Sturmian bounds for H₁₈¹⁷⁺ as an eclipsed octagonal dumbbell

Nucleus 1 (charge 1) is at (0,0,0.48); nucleus 2 (charge 1) is at (0,0,−0.48); nuclei 3–10 (charge 1) are at height z = 0.96, 1.56 from the z axis, at azimuths 0°, 45°, …, 315°; nuclei 11–18 (charge 1) are at height z = −0.96, 1.56 from the z axis, at azimuths 0°, 45°, …, 315°. They are held fixed. An electron in ℝ³, at distances r₁, …, r₁₈ from them, has H = −½Δ − 1/r₁ − … − 1/r₁₈ in atomic units. We enclose its ground energy E.

Bounds are rounded outwards (lower ones down, upper ones up), and the ratios Mv/v up for E's lower bound and down for its upper one. Gaps and percentages of −E come from the printed bounds.

The point group D₈h makes the sites within {1,2} and {3–18} equivalent. The table gives the distances Rᵢⱼ, the potential of the other charges Zⱼ, and ⟨H⟩ (rounded up) in each nucleus's own 1s orbital. Distances, overlaps and matrices are shown rounded, but used unrounded.
site | to 1,2 | to 3–18 | Σ Zⱼ/Rᵢⱼ | 1s energy
1 | 0.96 | 1.63 (×8), 2.12 (×8) | 9.71 | −9.25
3 | 1.63, 2.12 | 1.19 (×2), 1.92, 2.21 (×2), 2.26 (×2), 2.88 (×2), 2.92 (×2), 3.12, 3.46 (×2), 3.66 | 7.62 | −7.57
Site 1 gives E ≤ −9.25, and merging all 18 units of charge gives E ≥ −162.

In the inner product of −½Δ + k²/2, k/rᵢ = Σₙ Pᵢₙ/n, where Pᵢₙ projects on the n² Sturmians of shell n about site i (hydrogen orbitals, all with exponent k). So H ≥ −k²/2 exactly when K = Σ ZᵢPᵢₙ/n is at most k (Birman–Schwinger). Past shell N, replacing 1/n by 1/(N+1) raises K and gives a lower bound on E, while replacing it by 0 gives an upper bound. As Σₙ Pᵢₙ = 1, either leaves a finite matrix.

For N = 1, K ≤ 9 + ½Σ ZᵢPᵢ₁, and that sum's nonzero eigenvalues are those of Mᵢⱼ = S(Rᵢⱼ)Zⱼ, with the overlap S(R) = (1+kR)e^(−kR). For a positive v, the top one lies between the least and greatest (Mv)ᵢ/vᵢ (Collatz–Wielandt). At k = 9.6, S(0.96) = 0.0010 and the rest are under 0.0005. With v = 1 the greatest ratio is 1.002. So K ≤ 9 + 1.002/2 ≤ 9.6, and E ≥ −46.08.
For the upper bound, K ≥ Σ ZᵢPᵢ₁. At k = 2.15, S(0.96) = 0.389, S(1.19) = 0.274, S(1.63) = 0.135, S(1.92) = 0.083, S(2.12) = 0.058, S(2.21) = 0.050, S(2.26) = 0.045, S(2.88) = 0.015, S(2.92) = 0.014, S(3.12) = 0.0094, S(3.46) = 0.0049 and S(3.66) = 0.0034. Here are M, with its columns summed over equivalent sites, and a v:
M | 1,2 | 3–18 | v | Mv/v
1 | 1.389 | 1.543 | 2 | 2.160
3 | 0.193 | 1.900 | 1 | 2.285
So K reaches 2.160 ≥ 2.15, and E ≤ −2.31125.

More shells, with k tuned, give these bounds in interval arithmetic. Only functions invariant under D₈h are needed, as the ground state is positive.
N | functions | tail 18/(N+1) | lower | upper | gap/(−E) | time
1 | 2 | 9 | −45.2 | −2.3 | 422% | 20 ms
2 | 7 | 6 | −22.3 | −4.0 | 180% | 10 ms
3 | 16 | 9/2 | −14.2 | −5.6 | 85% | 20 ms
4 | 30 | 18/5 | −11.2 | −7.2 | 39% | 20 ms
6 | 77 | 18/7 | −10.22 | −9.60 | 6.1% | 30 ms
8 | 156 | 2 | −10.173 | −10.131 | 0.41% | 50 ms
12 | 452 | 18/13 | −10.1623 | −10.1529 | 0.093% | 0.3 s
16 | 988 | 18/17 | −10.1603 | −10.1566 | 0.036% | 1.3 s
20 | 1838 | 6/7 | −10.1597 | −10.1578 | 0.019% | 5.7 s
From N = 12 to 20 the gap falls like N^−3.1. The upper bound passes site 1's −9.25 by N = 6. An uncertified Ritz calculation in 576 Gaussians gives −10.1585.

A cut only misprices the weight beyond it. Here, uncertified, are the N = 20 trial state's weights ⟨Pᵢₙ⟩ in percent, the Gaussians' ⟨1/rᵢ⟩ = −∂E/∂Zᵢ, and the same derivative of the N = 2 lower bound.
site | n=1 | 2 | 3 | 4 | 5 | 6 | 7 | n>7 | ⟨1/rᵢ⟩ | at N=2
1 | 20.6 | 34.5 | 28.3 | 13.1 | 2.8 | 0.3 | 0.2 | 0.2 | 1.29 | 4.42
3 | 0.5 | 2.6 | 9.1 | 20.8 | 29.6 | 24.3 | 10.1 | 3.0 | 0.546 | 2.21
So ⟨−½Δ⟩ ≈ −10.16 + 2×1.29 + 16×0.546 ≈ 1.2. Cutting only some sites from 12 shells to 2 drops the lower bound from −10.17 to −21.32 for {3–18} (110% of −E) and −10.26 for {1,2} (0.89%).

Taking one nucleus away, with the others fixed, releases its repulsion less the rise in E:
removed | N | new E | repulsion lost | net energy released
1 | 13 | [−9.0773, −9.0710] | [9.7113, 9.7114] | [8.6226, 8.6309]
3 | 6 | [−9.69, −9.19] | [7.6193, 7.6194] | [6.64, 7.16]
Losing nucleus 1 provably releases most among these.